Delsarte–Yudin and Cohn–Woo three-point bounds for 7 axes on ℝP² with the exponential repulsion exp(−2.5r)

N = 7 undirected axes in ℝ³ act as classical particles. Two at an angle θ have the distance r = sin θ. The energy E sums exp(−2.5r) over all 21 pairs, and E₀ is its minimum.

Bounds are rounded outwards (lower ones down, upper ones up). The percentages that pairs and triples leave or close come from the printed bounds.

Write exp(−2.5r) as f(t), with t = cos²θ. The zonal polynomials of ℝP² are P₁ = (3t − 1)/2, P₂ = (35t² − 30t + 3)/8, P₃ = (231t³ − 315t² + 105t − 5)/16, P₄ = (6435t⁴ − 12012t³ + 6930t² − 1260t + 35)/128, … By the addition theorem, each structure factor S_k = 1 + (2/7) Σ_pairs P_k(t) is a sum of squares. For h = Σ c_k P_k,
E = 24.5 c₀ − 3.5 h(1) + Σ_pairs (f − h) + 3.5 Σ_(k≥1) c_k S_k,
so E₀ ≥ 24.5 c₀ − 3.5 h(1) if h ≤ f and c₁, c₂, … ≥ 0.

Where should h touch f? The uniform moments are ⟨t^j⟩ = 1/3, 1/5, 1/7, … If S₁ to S_m vanished, a particle's 6 partners would have Σ t^j = 7⟨t^j⟩ − 1 = 4/3, 2/5, 0, … up to j = m. Rule m, the Gauss or Radau quadrature for these sums, puts w partners at each root t of a polynomial. As f's derivatives are nonnegative, its Hermite interpolant there is an h ≤ f. Each has c_k ≥ 0, and proves E₀ ≥ 3.5 Σ w f. The last column is the rule's own 1 + Σ w P_(m+1)(t), which no real configuration can make negative. All entries are calculated from the unrounded t and w.
m | polynomial | t (w) | f(t) | lower bound | S_(m+1)
1 | 9t − 2 | 2/9 (6) | 0.1103 | 2.3157 | −0.45
2 | t(10t − 3) | 0 (1.56), 3/10 (4.44) | 0.08208, 0.1235 | 2.36775 | 1.7
At m = 3, 35t² + 30t − 9 has a root outside (0, 1). Rule 2 has S₄ = 1.7, S₅ = −0.56, S₆ = 2.0, S₇ = 1.2, S₈ = 0.36. Imposing S_k ≥ 0 up to k = 14 gives 2.36973.

For an explicit h of degree 2, round the nodes to 0, 0.3, 0.3 (doubled where h is tangent). Calculated unrounded and shown to 6 decimals, f's divided differences are
order 0: 0.082085, 0.123483, 0.123483
order 1: 0.137994, 0.184488
order 2: 0.154981
h = 0.082085 + 0.137994t + 0.154981t(t − 0.3)
= 0.082085 + 0.0915t + 0.154981t²
= 0.143581 + 0.14956 P₁ + 0.035424 P₂.
Here f − h = t(t − 0.3)² f⁽³⁾(ξ)/6 ≥ 0, h(1) = 0.32857 and E₀ ≥ 2.3677.

Could real particles follow rule 2? Call its shells A, B. The polynomials ℓ_a = Σ ℓ_ak P_k that are 1 on shell a and 0 on the others are −0.1111 − 2.2222 P₁, 1.1111 + 2.2222 P₁. Sums of their products would be uniform averages, so a pair in shell c, at t, would carry 7 Σ ℓ_ak ℓ_bk P_k(t)/n_k − ℓ_a(1)δ_bc − ℓ_b(1)δ_ac triangles with the other sides a and b, where n_k = 1, 5 counts harmonics. The table uses the unrounded t and ℓ.
ab on c | Gram determinant (best signs) | count
AA on A | 1 | 1.296
AB on A | 0.7 | −0.741
BB on A | 0.4 | 5.185
AA on B | 0.7 | −0.259
AB on B | 0.4 | 1.815
BB on B | 0.429 | 1.63
The count is negative for AB on A and AA on B.

For three distinct particles x, y, z let u = x·y, v = x·z, p = y·z − uv and q = (1 − u²)(1 − v²). The zonal polynomials of the azimuths about x become Q₀ = 1, Q₁ = p, Q₂ = 2p² − q, Q₃ = 4p³ − 3pq, Q₄ = 8p⁴ − 8p²q + q², Q₅ = 16p⁵ − 20p³q + 5pq², … Averaged over triples, for i, j of the parity of k, M_k[i, j] = 5⟨u^i v^j Q_k⟩ + ⟨u^(i+j) (1 − u²)^k⟩ is positive semidefinite, by the same addition theorem, and the Gram determinant requires q ≥ p². A semidefinite program adds this up to total degree D, and interval arithmetic verifies its bound.
D | moments | nearest shells t (w) with w > 0.06, uncertified | lower bound | seconds
8 | 14 | 0 (1.1), 0.12 (1.3), 0.32 (3.6) | 2.37140 | 0.1
12 | 33 | 0 (0.9), 0.11 (1.7), 0.33 (3.4) | 2.37287424 | 1.2

The best of 1000 numerical descents has, numerically, the point group Oh, 2 kinds of site (4 + 3) and the Delaunay coordinations 4 (×3), 6 (×4). Its pairs lie at t = 0 (×3), 1/9 (×6), 1/3 (×12), where f = 0.08208, 0.09470, 0.1299. Its verified energy gives 2.37287424 ≤ E₀ ≤ 2.37287425. Random positions average 3.560, so the correlation energy (the amount that the upper bound saves) is 1.187. Pairs alone leave 0.26% of the correlation energy. Triples close 53.1% of that at D = 8 and over 99.9% at D = 12, leaving under 10⁻⁵%.

At D = 12 the gain over pairs (uncertified) falls to under 1% without M₁, under 1% without M₂ and 5% without M₃. It stays above 95% without any one of q ≥ p², M₀, M₄ and M₅. These tests don't cover the other constraints. No pair's slack can exceed the gap, so interval bounds on it show that a ground state has every r in [0.816, 0.817], [0.942, 0.943] or [0.999, 1].